Ground state of 4 logarithmic charges on the interval (−1, 3) beside 3 fixed charges

4 classical unit charges move on the interval (−1, 3), with the pair energy −ln|x − x′|. Each also has the energy U(x) = −(1/2) ln|x + 1| − 5 ln|x| − 5 ln|x − 3|, from a charge 1/2 fixed at −1, a charge 5 fixed at 0 and a charge 5 fixed at 3. Find the lowest energy E₀, and how many charges lie on each side of 0.

Bounds, including the cost of any other n, are rounded outwards (lower ones down, upper ones up). Gaps come from the printed bounds.

With the order fixed, and the number n of charges left of 0, every term is convex, so the energy lies above its tangent plane and a stationary point is that sector's minimum. Following Stieltjes, let y = Π(x − x_i). The force on x_i from the other mobile charges is y″/(2y′), and must equal U′ = −(1/2)/(x + 1) − 5/x − 5/(x − 3). So (x³ − 2x² − 3x)y″ + (21x² − 13x − 30)y′ vanishes at all 4 zeros of y, and is a multiple of y. The leading power fixes the factor as 96x + λ, with λ still free.

Moving 96xy to the left leaves a tridiagonal eigenvalue problem for λ:
1 ↦ −96x
x ↦ −75x² − 13x − 30
x² ↦ −52x³ − 30x² − 66x
x³ ↦ −27x⁴ − 51x³ − 108x²
x⁴ ↦ −76x⁴ − 156x³
The leading minors of λ minus this matrix, by the three-term recursion, are
λ
λ² + 13λ − 2880
λ³ + 43λ² − 7440λ − 86400
λ⁴ + 94λ³ − 10863λ² − 538848λ + 11767680
λ⁵ + 170λ⁴ − 7931λ³ − 1545552λ² + 2152512λ + 1258260480

The last has 5 real roots. Each gives a y with a different n, as isolating its zeros in interval arithmetic shows, so every sector is covered. Σx and E use the unrounded zeros.
λ | Σx | zeros | n | E, at least
−160.987 | −3.148 | −0.98, −0.893, −0.743, −0.532 | 4 | −8.0147
−94.854 | −0.698 | −0.973, −0.859, −0.654, 1.788 | 3 | −16.1552
−32.19 | 1.623 | −0.962, −0.795, 1.382, 1.998 | 2 | −19.729066
28.634 | 3.875 | −0.936, 1.073, 1.612, 2.127 | 1 | −18.8369
89.397 | 6.126 | 0.836, 1.303, 1.766, 2.221 | 0 | −13.2309
Each sector attains its E, so −19.729066 ≤ E₀ ≤ −19.729065, with n = 2. Any other n costs at least 0.89 more. For n = 2, y ≈ x⁴ − 1.623x³ − 2.413x² + 2.266x + 2.112.

Cluster bounds, for comparison. Averaging over all subsets of m charges, E is 12/(m(m − 1)) times the mean energy of a subset in the weaker field tU, with t = (m − 1)/3. The same equation gives a subset's minimum. The last column is the gap per pair, relative to the unit coupling.
m | t | best positions | minimum | factor | lower bound | gap
2 | 1/3 | −0.935, 1.779 | −4.17725 | 6 | −25.064 | 89%
3 | 2/3 | −0.936, 1.264, 2.023 | −10.55974 | 2 | −21.120 | 23%